Concavity in a coupling for two electrons on a graph of seven sites and 15 bonds

The bonds ⟨ij⟩ are 1–2, 1–3, 1–4, 2–3, 2–4, 2–5, 2–6, 2–7, 3–4, 3–5, 3–6, 3–7, 4–5, 4–6, 4–7. An up and a down electron hop with amplitude −t, and have energy U on the same site and V on bonded sites. Bound the lowest eigenvalue E(U) over the whole range given, and at its midpoint the ground-state mean O of dH/dU, which is the projector on sharing a site.
  (a) t = 2 on 2–3, 2–4, 3–4 and 1 elsewhere; V = −2; 3 ≤ U ≤ 9
  (b) t = 1; V = −4; −5 ≤ U ≤ 1
  (c) t = 2; V = −1; −1 ≤ U ≤ 5
  (d) t = 1 on 2–3, 2–4, 3–4 and 2 elsewhere; V = −1; 1 ≤ U ≤ 7

Bounds are rounded outwards (lower ones down, upper ones up). Percentages come from the rounded numbers as printed.

(a) Let ψ depend on the particles' sites, in the order named. No off-diagonal element is positive, so by Perron–Frobenius some ground state is nonnegative and has every symmetry. Up to the site permutations (1 5 6 7), (1 5), (2 3) and (2 4), and exchanging the electrons, the amplitudes (with their weights) are ψ₁ on [1,1] (4), ψ₂ on [1,2] (24), ψ₃ on [1,5] (12), ψ₄ on [2,2] (3), ψ₅ on [2,3] (6). The weight w counts the configurations that share an amplitude. H is symmetric for the squared norm Σ wψ², and ⟨H⟩ = Σ wψ(Hψ)/Σ wψ². On the amplitudes, H acts as
  (Hψ)₁ = Uψ₁ − 6ψ₂
  (Hψ)₂ = −ψ₁ − 6ψ₂ − 3ψ₃ − ψ₄ − 2ψ₅
  (Hψ)₃ = −6ψ₂
  (Hψ)₄ = −8ψ₂ + Uψ₄ − 8ψ₅
  (Hψ)₅ = −8ψ₂ − 4ψ₄ − 6ψ₅

For any positive ψ, the lowest level is a weighted average of the entry-by-entry ratios Hψ/ψ, as the overlap of ψ with that nonnegative ground state shows. So the least ratio is a lower bound (Barta). Barta's bound at the two ends:
  at U = 3, ψ = (9, 24, 11, 36, 47) gives Hψ = (−117, −316, −144, −460, −618) and E ≥ −79/6 ≥ −13.17
  at U = 9, ψ = (7, 25, 12, 27, 47) gives Hψ = (−87, −314, −150, −333, −590) and E ≥ −12.56
A minimum of linear functions is concave, so in between E lies above the chord through these bounds: E ≥ −13.473 + 0.101U, with its left end kept and its slope rounded down.

The trial state (2, 6, 3, 7, 11) gives
  E ≤ [−288 − 10944 − 1296 − 2856 − 9372 + (16 + 147)U]/(16 + 864 + 108 + 147 + 726) = (−24756 + 163U)/1861,
so −12.867 ≤ E(6) ≤ −12.77. The midpoint's ground state is a trial state at both ends, so E(midpoint ± s) ≤ E(midpoint) ± sO. Thus (−12.56 + 12.77)/3 ≤ O ≤ (−12.77 + 13.17)/3, or 0.070 ≤ O ≤ 0.134. Numerically (uncertified) E(6) ≈ −12.785 and O ≈ 0.094, so the range is 68% of |O|.

(b) Now
  (Hψ)₁ = Uψ₁ − 6ψ₂
  (Hψ)₂ = −ψ₁ − 6ψ₂ − 3ψ₃ − ψ₄ − 2ψ₅
  (Hψ)₃ = −6ψ₂
  (Hψ)₄ = −8ψ₂ + Uψ₄ − 4ψ₅
  (Hψ)₅ = −8ψ₂ − 2ψ₄ − 6ψ₅

Barta's bound at the two ends:
  at U = −5, ψ = (18, 24, 11, 43, 39) gives Hψ = (−234, −316, −144, −563, −512) and E ≥ −79/6 ≥ −13.17
  at U = 1, ψ = (16, 34, 17, 37, 55) gives Hψ = (−188, −418, −204, −455, −676) and E ≥ −455/37 ≥ −12.30
The chord gives E ≥ −12.445 + 0.145U.

The trial state (5, 8, 4, 11, 13) gives
  E ≤ [−960 − 19584 − 2304 − 3828 − 12792 + (100 + 363)U]/(100 + 1536 + 192 + 363 + 1014) = (−39468 + 463U)/3205,
so −12.735 ≤ E(−2) ≤ −12.6. The ends then give (−12.3 + 12.6)/3 ≤ O ≤ (−12.6 + 13.17)/3, or 0.100 ≤ O ≤ 0.190. Numerically E(−2) ≈ −12.608 and O ≈ 0.139, so the range is 65% of |O|.

(c) Now
  (Hψ)₁ = Uψ₁ − 12ψ₂
  (Hψ)₂ = −2ψ₁ − 5ψ₂ − 6ψ₃ − 2ψ₄ − 4ψ₅
  (Hψ)₃ = −12ψ₂
  (Hψ)₄ = −16ψ₂ + Uψ₄ − 8ψ₅
  (Hψ)₅ = −16ψ₂ − 4ψ₄ − 5ψ₅

Barta's bound at the two ends:
  at U = −1, ψ = (19, 29, 18, 45, 45) gives Hψ = (−367, −561, −348, −869, −869) and E ≥ −561/29 ≥ −19.35
  at U = 5, ψ = (19, 37, 24, 45, 57) gives Hψ = (−349, −685, −444, −823, −1057) and E ≥ −1057/57 ≥ −18.55
The chord gives E ≥ −19.217 + 0.133U, with its left end kept and its slope rounded down.

The trial state (5, 9, 6, 12, 14) gives
  E ≤ [−2160 − 36936 − 7776 − 9216 − 22008 + (100 + 432)U]/(100 + 1944 + 432 + 432 + 1176) = (−78096 + 532U)/4084,
so −18.951 ≤ E(2) ≤ −18.86. The ends then give (−18.55 + 18.86)/3 ≤ O ≤ (−18.86 + 19.35)/3, or 0.103 ≤ O ≤ 0.164. Numerically E(2) ≈ −18.868 and O ≈ 0.137, so the range is 45% of |O|.

(d) Now
  (Hψ)₁ = Uψ₁ − 12ψ₂
  (Hψ)₂ = −2ψ₁ − 3ψ₂ − 6ψ₃ − 2ψ₄ − 4ψ₅
  (Hψ)₃ = −12ψ₂
  (Hψ)₄ = −16ψ₂ + Uψ₄ − 4ψ₅
  (Hψ)₅ = −16ψ₂ − 2ψ₄ − 3ψ₅

Barta's bound at the two ends:
  at U = 1, ψ = (25, 36, 26, 44, 49) gives Hψ = (−407, −598, −432, −728, −811) and E ≥ −216/13 ≥ −16.62
  at U = 7, ψ = (9, 16, 12, 15, 22) gives Hψ = (−129, −256, −192, −239, −352) and E ≥ −16
The chord gives E ≥ −16.723 + 0.103U, with its left end kept and its slope rounded down.

The trial state (6, 11, 8, 12, 15) gives
  E ≤ [−3168 − 46728 − 12672 − 8496 − 22050 + (144 + 432)U]/(144 + 2904 + 768 + 432 + 1350) = (−93114 + 576U)/5598,
so −16.311 ≤ E(4) ≤ −16.22. The ends then give (−16 + 16.22)/3 ≤ O ≤ (−16.22 + 16.62)/3, or 0.073 ≤ O ≤ 0.134. Numerically E(4) ≈ −16.228 and O ≈ 0.103, so the range is 59% of |O|.